Bosons with frustrated hopping on the hexagonal close-packed lattice at filling 1

Each site of the infinite hexagonal close-packed lattice holds any number of bosons, n = b†b. A site has 6 in-plane bonds and 6 interlayer bonds.
H = Σ_in-plane K_ij + Σ_interlayer K_ij + Σ u_i, with K_ij = b_i†b_j + h.c. and u = 6n(n − 1).
Bound e, the lowest energy per site at mean density ⟨n⟩ = 1.

Bounds and percentage ranges are rounded outwards (lower ends down, upper ends up). Gaps and other percentages come from the printed numbers.

Anderson's bound writes H as a sum of overlapping cluster Hamiltonians h, each at least its lowest level. A chemical potential handles the density: replacing u by v = u + 1.1n shifts e by 1.1. Each h conserves N = Σ n, so small N can be diagonalized (levels at or near the minimum are rounded down, to certified floors). For the tail of large N, h is bounded by a sum of one-site floors, since ±K_ij ≤ n_i + n_j.
An in-plane bond has h = K₁₂ + (1/12)(v₁ + v₂). On |0, 2⟩, |1, 1⟩, |2, 0⟩ it is [71/60, √2, 0; √2, 11/60, √2; 0, √2, 71/60]. For N = 0…4 the lowest levels are 0, −0.908, −1.3783, −1.371, −0.881. For whole n the floor is 0.5n² − (169/120)n ≥ n − 169/60 on each end, so h ≥ N − 169/30, which is at least −0.6334 from N = 5 on.
An interlayer bond has the same h as an in-plane bond.
So e ≥ −1.1 + 3 × (−1.3783) + 3 × (−1.3783) ≥ −9.370.

Trial states bound e from above. The best Gutzwiller product of one-site states that was found has probabilities P(0), P(1), … ≈ 0.142, 0.721, 0.133, 0.004, <0.001, … with |⟨b⟩| = 0.80; its phases are optimized over a 4-site cell. From its unrounded amplitudes, on-site energy 1.7544 and hopping −2.5596 give e ≤ −0.805. Products of clusters of 2 sites, holding 1/6 of the in-plane bonds, give −0.838. Those of 3 and 2 sites, holding 1/8 of the in-plane bonds and 1/6 of the interlayer bonds, give −0.857. Those of 4 sites, holding 1/4 of the in-plane bonds and 1/4 of the interlayer bonds, give −0.885.

In the table, a cluster's bonds first have equal weights within a class, each with its share of its ends. Then each u, n and bond gets its own weight. The chemical potential is optimized for every entry. Sectors up to the listed N are certified one by one. A 4-clique is four mutually bonded sites. Gaps from the reweighted bounds to −0.885 are relative to T = 2.55, the size of the hopping energy in the cluster product.
clusters | sites | N ≤ | states in the largest sector | e ≥ (equal) | e ≥ (reweighted) | gap | seconds
bonds | 2, 2 | 24 | 25 | −9.370 | −9.370 | 333% | 0.4
pairs of adjacent bonds of one class | 3, 3 | 8 | 45 | −8.716 | −8.687 | 306% | 0.3
triangles | 3, 3, 3 | 8 | 45 | −5.172 | −3.881 | 117% | 0.6
4-cliques | 4 | 10 | 286 | −2.556 | −2.556 | 66% | 0.2

For the 4-cliques, leaving the weights of n or of u unoptimized gives −2.556 or −2.556. With all weights free, also making equivalent sites agree on every P(n) up to n = 4 adds nothing visible. At the reweighted optimum (−2.556) the 4-site cluster has N = 4, and P(n) ≈ 0.071, 0.860, 0.068, 0.001, <0.001, … on a site of degree 3, against 0.135, 0.734, 0.127, 0.004, <0.001, … in the cluster product. Thus −2.556 ≤ e ≤ −0.885, and the Gutzwiller bound is too high by 3.1% to 69% of T.

With the hopping scaled by s, using reweighted 4-cliques:
s | e ≥ | Gutzwiller e ≤ | its largest |⟨b⟩|
1/4 | −0.326 | 0.000 | 0
1/2 | −0.962 | 0.000 | 0
3/4 | −1.725 | −0.248 | 0.67
5/4 | −3.430 | −1.498 | 0.86
3/2 | −4.332 | −2.267 | 0.89
2 | −6.190 | −3.934 | 0.93
As e is concave in s, the true hopping energy at s = 1 is at least (−6.19 + 0.885)/1 = −5.305 and at most (−0.885 + 0.326)/0.75 < −0.745.